Ten bosons on Haldane's sphere at 2l = 11 with Coulomb repulsion

N = 10 bosons share the 12 orbitals of one Landau level on a sphere, a finite shell with l = 11/2. That is one flux quantum below the value 2l = (3/2) N − 3 of Jain's ν = 2/3 state. With n_m the number of pairs of angular momentum 2l − m (m even), and Haldane's pseudopotentials V_m as coefficients,
H = 0.9602 n₀ + 0.3766 n₂ + 0.2885 n₄ + 0.2515 n₆ + 0.2328 n₈ + 0.2241 n₁₀.
These are the rounded values for 1/r (in units of e²/εℓ) in the n = 0 Landau level, with r the chord in magnetic lengths ℓ and radius √(11/2). There is no neutralizing background. Bound the ground-state energy E.

Bounds are rounded outwards (lower ones down, upper ones up), and the certificate's constant down. Gaps come from the printed numbers.

The 6 numbers n_m ≥ 0 sum to 45. Spread evenly over the pair states they give 22.29, the mean energy of all 352,716 states. The occupations 200005000030 of the L_z orbitals give E ≤ 18.51. An unrestricted condensate (90 ms) gives E ≤ 19.54. The best vector in 9,686 occupation states (0.3 s) gives E ≤ 16.53. Gaps to the best upper bound are given as shares of the 5.76 gained below that mean.

Minimizing ⟨H⟩ over mean n_m, under conditions that every state obeys, bounds E from below. The rank-k density multipole has the square G_k = 10 + 2 Σ R_k(m) n_m ≥ 0, where the 6j symbol in R_k(m) = 12(−1)^m{11/2 11/2 11−m; 11/2 11/2 k} makes it a polynomial in x = (11 − m)(12 − m)/71.5 − 1: R₁ = x, R₂ = (429 x² + 6 x − 143)/280.
With G₁ alone, the minimum 13.86 has n₂ = 10 and n₄ = 35, where R₁ ≈ 0.259, −0.217 and G₁ = 0. Dually, with rounded multipliers, every V_m ≥ 0.3286 + 0.1853 R₁, and Σ R_k n_m ≥ −5, so E ≥ 45·0.3286 − 5·0.1853 ≥ 13.86.
With G₁ and G₂ alone, the minimum 14.63 has n₂ ≈ 26.22, n₄ ≈ 8.57 and n₁₀ ≈ 10.21, where R₂ ≈ −0.403, −0.443, 0.916 and G₁ = G₂ = 0. Dually, again with rounded multipliers, every V_m ≥ 0.3511 + 0.1807 R₁ + 0.0530 R₂, so E ≥ 45·0.3511 − 5·0.2337 ≥ 14.63.
With G₁, …, G₃ alone, the minimum 15.50 has n₀ ≈ 1.84, n₂ ≈ 24.11, n₆ ≈ 12.14 and n₈ ≈ 6.91, where R₃ ≈ 0.363, −0.393, 0.408, −0.167 and G₁ = G₂ = G₃ = 0.
Each row gives the bound, and the multipole that its minimum violates most, both from unrounded n_m.
conditions | E ≥ | gap | worst multipole | time
G_k, k ≤ 1 | 13.86 | 46% | G₂ = −29 | <1 ms
G_k, k ≤ 2 | 14.63 | 33% | G₃ = −23 | <1 ms
G_k, k ≤ 3 | 15.50 | 18% | all ≥ 0 | <1 ms
Onsager's choice, subtracting the potential's own multipole expansion, gives 14.70 (gap 32%).

A rounded certificate for the full linear program subtracts
0.193 G₁ + 0.134 G₂ + 0.058 G₃
from H, leaving the constant −3.8500 and pair energies ≥ 0.4295. So E ≥ 45·0.4295 − 3.8500 ≥ 15.47. The best trial state's excess of 1.06 over that sits, by unrounded values, in G₃ (40%), G₂ (25%), n₄ (23%), G₁ (6%) and n₁₀ (4%), with the other 2% in smaller terms. The unrounded certificate, which isn't printed, proves the stronger 15.50.

In all, 15.50 ≤ E ≤ 16.53, with the lower bound from the unrounded certificate.

The mean n_m at each optimum, and the structure factor from all the unrounded n_m (uncertified):
m | x | spread evenly | linear program | best trial
0 | 0.85 | 13.27 | 1.84 | 4.11
2 | 0.26 | 10.96 | 24.11 | 16.97
4 | −0.22 | 8.65 | 0 | 8.41
6 | −0.58 | 6.35 | 12.14 | 9.12
8 | −0.83 | 4.04 | 6.91 | 4.48
10 | −0.97 | 1.73 | 0 | 1.91
G_k/10 for k = 1, …, 11, linear program: 0, 0, 0, 0.14, 3.50, 3.08, 1.76, 1.06, 1.49, 2.41, 1.68.
Best trial: 0.03, 0.20, 0.72, 1.21, 2.06, 2.29, 1.79, 1.68, 1.89, 1.90, 1.80.

Adding ⟨H⟩ ≤ 16.53 and extremizing each quantity proves that every ground state has 1.84 ≤ ⟨n₀⟩ ≤ 4.47, 11.60 ≤ ⟨n₂⟩ ≤ 24.76, 2.71 ≤ ⟨G₆⟩ ≤ 42.08 and G₁ ≤ 5.30. As L(L + 1) = 35.75 G₁, its angular momentum is L ≤ 13, out of a possible 55.